Proving the ground-state spin of a seven-site cluster with 13 bonds as the repulsion varies

The seven sites have one orbital each, and the 13 bonds are 1–2–3–4, 1–4, 1–6, 1–7, 2–4, 2–5, 2–6, 2–7, 3–5, 3–6 and 3–7. The Hamiltonian is H = −t Σ hᵢⱼ + U Σ nᵢ↑nᵢ↓, where hᵢⱼ = Σσ (c†ᵢσ cⱼσ + h.c.) hops along a bond. Here t = 1, so energies are in units of t.

E(S) is the finite model's lowest energy with five electrons and total spin S. Which spin is lowest at each point of 3 ≤ U ≤ 8?

Lower bounds are rounded down, intervals where the spin is proved are rounded inwards, and those that contain a crossing outwards. Percentages come from the printed intervals.

The one-electron levels are −3.996, −0.692, 0 (twice), 0.552, 1.479 and 2.657, so five free electrons leave an open shell, with one in the two orbitals at 0. Values on a grid prove nothing in between, but each E is a minimum of functions linear in U, and so is concave. It therefore lies above the chord through any two lower bounds, between their points, and below the straight line ⟨H(U)⟩ of any one trial state, whose slope is that state's number of doubly occupied sites. The lower bounds below come from verified Cholesky factorizations (the numbers of multiplets are 490 for S = 1/2 and 224 for S = 3/2; 0.7 s in all), and the lines from the lowest state at each point, rounded upwards.

U | E(1/2) ≥ | line above E(1/2) | E(3/2) ≥ | line above E(3/2) | other spins ≥
3 | −7.5523 | −8.7772 + 0.4084U | −7.4651 | −8.4094 + 0.3148U | −4.1356
4 | −7.1887 | −8.4804 + 0.323U | −7.1757 | −8.237 + 0.2654U | −4.1356
4.25 | −7.1102 | −8.4074 + 0.3053U | −7.1108 | −8.1913 + 0.2543U | −4.1356
4.5 | −7.0360 | −8.3354 + 0.2888U | −7.0486 | −8.145 + 0.2437U | −4.1356
6 | −6.6653 | −7.9306 + 0.211U | −6.7255 | −7.8633 + 0.1897U | −4.1356
8 | −6.3147 | −7.4759 + 0.1452U | −6.4008 | −7.5078 + 0.1384U | −4.1356

The lines above E(3/2) from U = 6 and 8 meet at U ≈ 6.930, at a height of −6.5487. The nearest rival chord, under E(1/2), is at −6.5023 there and clears both ends too, so S = 3/2 on that whole interval. Between U = 4 and 4.25, the chord under E(3/2) minus the line −8.4804 + 0.323U above E(1/2) goes from 0.0127 to −0.00315, which gives S = 1/2 from 4 up to 4.200. The points were chosen one at a time, each near the middle of a long stretch that was still open. Using every interval's chords and the lines from its two ends, they decide this much:

point added | proved | share of the range left open
3 and 8 | S = 1/2 on (3, 3.44); S = 3/2 on (7.22, 8) | 76%
6 | S = 1/2 on (3, 3.53); S = 3/2 on (5.44, 8) | 38%
4.5 | S = 1/2 on (3, 3.66); S = 3/2 on (4.38, 8) | 14%
4 | S = 1/2 on (3, 4.18); S = 3/2 on (4.3, 8) | 2.4%
4.25 | S = 1/2 on (3, 4.229); S = 3/2 on (4.245, 8) | 0.32%

The doublet and the quartet cross somewhere in 4.229 ≤ U ≤ 4.245. At U = 4.25 their lines' slopes are 0.3053 and 0.2543, so raising U favours the quartet.